Weighted cluster bounds for the extended Hubbard model of poly(butadiynylene 2,5-pyrrolylene)

An infinite chain of C8H3N units is modelled by one π orbital on each of the sites A, B, C, D, E, F, G, L (carbon); M (NH). Each cell's bonds, with the far end's cell offset in brackets, are of six types:
  α: A–B, C–D, with t = 3
  β: E–F, G–L, with t = 2.6
  γ: B–C, with t = 2.2
  δ: D–E, L–A(1), with t = 2.2
  ζ: F–G, with t = 2.2
  θ: E–M, L–M, with t = 2.1
Coordination numbers are 2 for A, B, C, D, F, G and M, and 3 for E and L.

  H = Σ_bonds [−t T_ij + V q_i q_j] + Σ_sites [(U/2) q_i² + ε q_i],

with T_ij = Σ_σ (c†_iσ c_jσ + h.c.) and q_i = n_i − Z_i. Here V = 4 and U = 10; ε = 0, Z = 1 on A, B, C, D, E, F, G and L; ε = −1, Z = 2 on M. Energies are in eV. There are n = 10/9 electrons per site, or 10 per cell, and e is the ground-state energy per site. How well do clusters of 2 to 7 sites bound e from below?

Bounds are rounded outwards (lower ones down, upper ones up), and levels are rounded down unless marked “about”. Unless stated otherwise, gaps and percentages come from the printed numbers.

Single bonds. Sharing each site's terms equally among its bonds writes H − μ Σ q_i, with μ = 5, as a sum of two-site operators h.
  α, 2 per cell (1 = A, 2 = B): h = −3 T_12 + 4 q_1 q_2 + 2.5(q_1² + q_2²) − 2.5(q_1 + q_2). Its lowest level, with two electrons, is 0.5 − 0.5√145 ≥ −5.5208.
  β, 2 per cell (1 = E, 2 = F): h = −2.6 T_12 + 4 q_1 q_2 + (5/3) q_1² + 2.5 q_2² − (5/3) q_1 − 2.5 q_2. Its lowest level, with two electrons, is −5.1817.
  γ, 1 per cell (1 = B, 2 = C): h = −2.2 T_12 + 4 q_1 q_2 + 2.5(q_1² + q_2²) − 2.5(q_1 + q_2). Its lowest level, with two electrons, is 0.5 − 0.1√1961 ≥ −3.9284.
  δ, 2 per cell (1 = D, 2 = E): h = −2.2 T_12 + 4 q_1 q_2 + 2.5 q_1² + (5/3) q_2² − 2.5 q_1 − (5/3) q_2. Its lowest level, with two electrons, is −4.3929.
  ζ, 1 per cell (1 = F, 2 = G): the same h as γ.
  θ, 2 per cell (1 = E, 2 = M): h = −2.1 T_12 + 4 q_1 q_2 + (5/3) q_1² + 2.5 q_2² − (5/3) q_1 − 3 q_2. Its lowest level, with three electrons, is 0.75 − 0.15√221 ≥ −1.4800.
A cell has ⟨Σ q_i⟩ = 0, so e ≥ [2 × (−5.5208) + 2 × (−5.1817) − 3.9284 + 2 × (−4.3929) − 3.9284 + 2 × (−1.48)]/9 = −4.5564.

Upper bounds come from trial states. Uncorrelated sites, filled at random so as to minimize just the on-site terms, have energy 0. A Hartree–Fock state (local spins up to 0.25, hardly any net spin) gives e ≤ −1.6617. Matrix-product states of bond dimension 16, 40 and 100 give e ≤ −1.9321, −1.9371 and −1.9372. A gap is the distance from a lower bound to −1.9372, relative to the energy 1.9372 gained over the uncorrelated sites.

Anderson's clusters. Averaging a ground state over the lattice's symmetries keeps its energy and gives equivalent terms equal means. The equivalent sites are A ~ D, B ~ C, E ~ L and F ~ G. So if a cluster operator h has the same total coefficient, for each type of term, as one cell of H − μ Σ q_i, then 9e = ⟨h⟩, which is at least the lowest level λ of h over all sectors of particle number and Sᶻ. Each bound has its own best μ, and a cluster's means refer to a mixture of the lowest states of h with the right density. Several clusters (I, II, …) may share h, and then their λ add. In equal sharing, each of them counts once for every symmetric copy that it has per cell. The table gives the lower bound on e when each total is shared equally, and when the shares are optimized. Sites are named by position, so B1 is site B of cell 1.
row | sites | shape | bonds | largest sector | equal weights | optimized | gap | seconds
(a) | A0 B0 C0; E0 F0 G0; D0 E0 M0 | path; path; path | 1α 1γ; 1β 1ζ; 1δ 1θ | 9 | −3.4293 | −3.0286 | 56% | 0.3
(b) | D0 E0 F0 M0; B0 C0 D0 E0; E0 F0 G0 L0 | star; path; path | 1β 1δ 1θ; 1α 1γ 1δ; 2β 1ζ | 36 | −2.6868 | −2.3014 | 19% | 0.7
(c) | C0 D0 E0 F0 M0; E0 F0 G0 L0 M0; A0 B0 C0 D0 E0 | tree; 5-ring; path | 1α 1β 1δ 1θ; 2β 1ζ 2θ; 2α 1γ 1δ | 100 | −2.4938 | −2.1695 | 12% | 1
(d) | C0 D0 E0 F0 G0 M0; B0 C0 D0 E0 L0 M0 | tree; path | 1α 1β 1δ 1ζ 1θ; 1α 1γ 1δ 2θ | 400 | −2.6585 | −2.1186 | 9.4% | 3
(e) | B0 C0 D0 E0 F0 G0 M0; C0 D0 E0 F0 G0 L0 M0 | tree; 5-ring, two dangling sites | 1α 1β 1γ 1δ 1ζ 1θ; 1α 2β 1δ 1ζ 2θ | 1225 | −2.2931 | −2.0412 | 5.4% | 9
(f) | B0 C0 D0 E0 F0 G0 M0; D0 E0 F0 G0 L0 M0 A1 | tree; 5-ring, two dangling sites | 1α 1β 1γ 1δ 1ζ 1θ; 2β 2δ 1ζ 2θ | 1225 | −2.4208 | −2.0391 | 5.3% | 6
With equal weights (d) loses to some smaller cluster. Optimized, (c) with 5 sites beats every equal-weight row.

Number the sites as listed, from 1. Row (a) has bonds α 12, γ 23 in I, β 12, ζ 23 in II and δ 12, θ 23 in III. In its certificate, at μ = 0.43, h is the sum over rows of the coefficient times the average of the operators.
operators | equal share | mean at equal shares (uncertified) | optimized coefficient, rounded
q_i² on A and D, total 10:
  I: q_1² | 1/2 | 0.45 | 5.21
  III: q_1² | 1/2 | 0.42 | 4.79
q_i² on B and C, total 10:
  I: q_2² | 1/2 | 0.46 | 9.66
  I: q_3² | 1/2 | 0.03 | 0.34
q_i² on E and L, total 10:
  II: q_1² | 1/2 | 0.45 | 3.27
  III: q_2² | 1/2 | 0.47 | 6.73
q_i² on F and G, total 10:
  II: q_2² | 1/2 | 0.46 | 9.49
  II: q_3² | 1/2 | 0.04 | 0.51
q_i on A and D, total −0.86:
  I: q_1 | 1/2 | 0.00 | −2.27
  III: q_1 | 1/2 | 0.14 | 1.41
q_i on B and C, total −0.86:
  I: q_2 | 1/2 | 0.00 | −1.18
  I: q_3 | 1/2 | 0.00 | 0.32
q_i on E and L, total −0.86:
  II: q_1 | 1/2 | 0.00 | −1.46
  III: q_2 | 1/2 | 0.0006 | 0.6
q_i on F and G, total −0.86:
  II: q_2 | 1/2 | 0.00 | −1.07
  II: q_3 | 1/2 | 0.00 | 0.21
The terms that leave no choice add −6 T_12 − 2.2 T_23 + 8 q_1 q_2 + 4 q_2 q_3 on I; −5.2 T_12 − 2.2 T_23 + 8 q_1 q_2 + 4 q_2 q_3 on II; −4.4 T_12 − 4.2 T_23 + 5 q_3² + 8 q_1 q_2 + 8 q_2 q_3 − 1.43 q_3 on III.
With 0, 1, 2, … electrons the lowest levels are about 30.34, 3.98, −9.658, −9.667, −9.674, 0.50, 24.08 on I; 27.59, 2.59, −8.935, −8.931, −8.936, 0.18, 22.95 on II; 56.37, 23.30, 0.90, −6.36, −8.658, 1.76, 21.53 on III. The proved minima give e ≥ [−9.6740 − 8.9361 − 8.6577]/9 ≥ −3.0298. A separate certificate, not shown, has less rounded coefficients, and its own minima over all particle numbers give −3.0286. Equal weights let ⟨q_2²⟩ in I exceed ⟨q_3²⟩ in I by 0.43, and the optimum brings both to about 0.39.

Reweighting (a) gains 0.4007, or 27% of its gap at equal weights. By the unrounded bounds of separate runs, reweighting only q_i² gives 97% of that gain and only q_i gives 6%.

The gap 1.0914 of (a) splits among the terms of H by the difference of their uncertified means:
term | coefficient per site | mean in the bound | in the best trial state | part of the gap
T_ij on α bonds | −2/3 | 1.8430 | 1.6612 | 0.121
T_ij on β bonds | −26/45 | 1.8415 | 1.4886 | 0.204
T_ij on δ bonds | −22/45 | 1.8421 | 0.5638 | 0.625
T_ij on ζ bonds | −11/45 | 0.5930 | 0.8416 | −0.061
q_i² on A and D | 10/9 | 0.3878 | 0.3276 | −0.067
q_i² on B and C | 10/9 | 0.3881 | 0.3273 | −0.068
q_i² on E and L | 10/9 | 0.4264 | 0.3509 | −0.084
q_i² on F and G | 10/9 | 0.4168 | 0.3332 | −0.093
q_i² on M | 5/9 | 0.1115 | 0.1811 | 0.039
q_i q_j on α bonds | 8/9 | −0.3553 | −0.2656 | 0.080
q_i q_j on β bonds | 8/9 | −0.3822 | −0.2241 | 0.141
q_i q_j on δ bonds | 8/9 | −0.3514 | −0.0831 | 0.238
Six smaller terms, not listed, make up 0.016.

Result: −2.0391 ≤ e ≤ −1.9372 eV, a gap of 5.3%. The lower bound comes from row (f), by a separate certificate that is not shown. The best mean-field energy found, −1.6617, is too high by 0.2755 to 0.3774.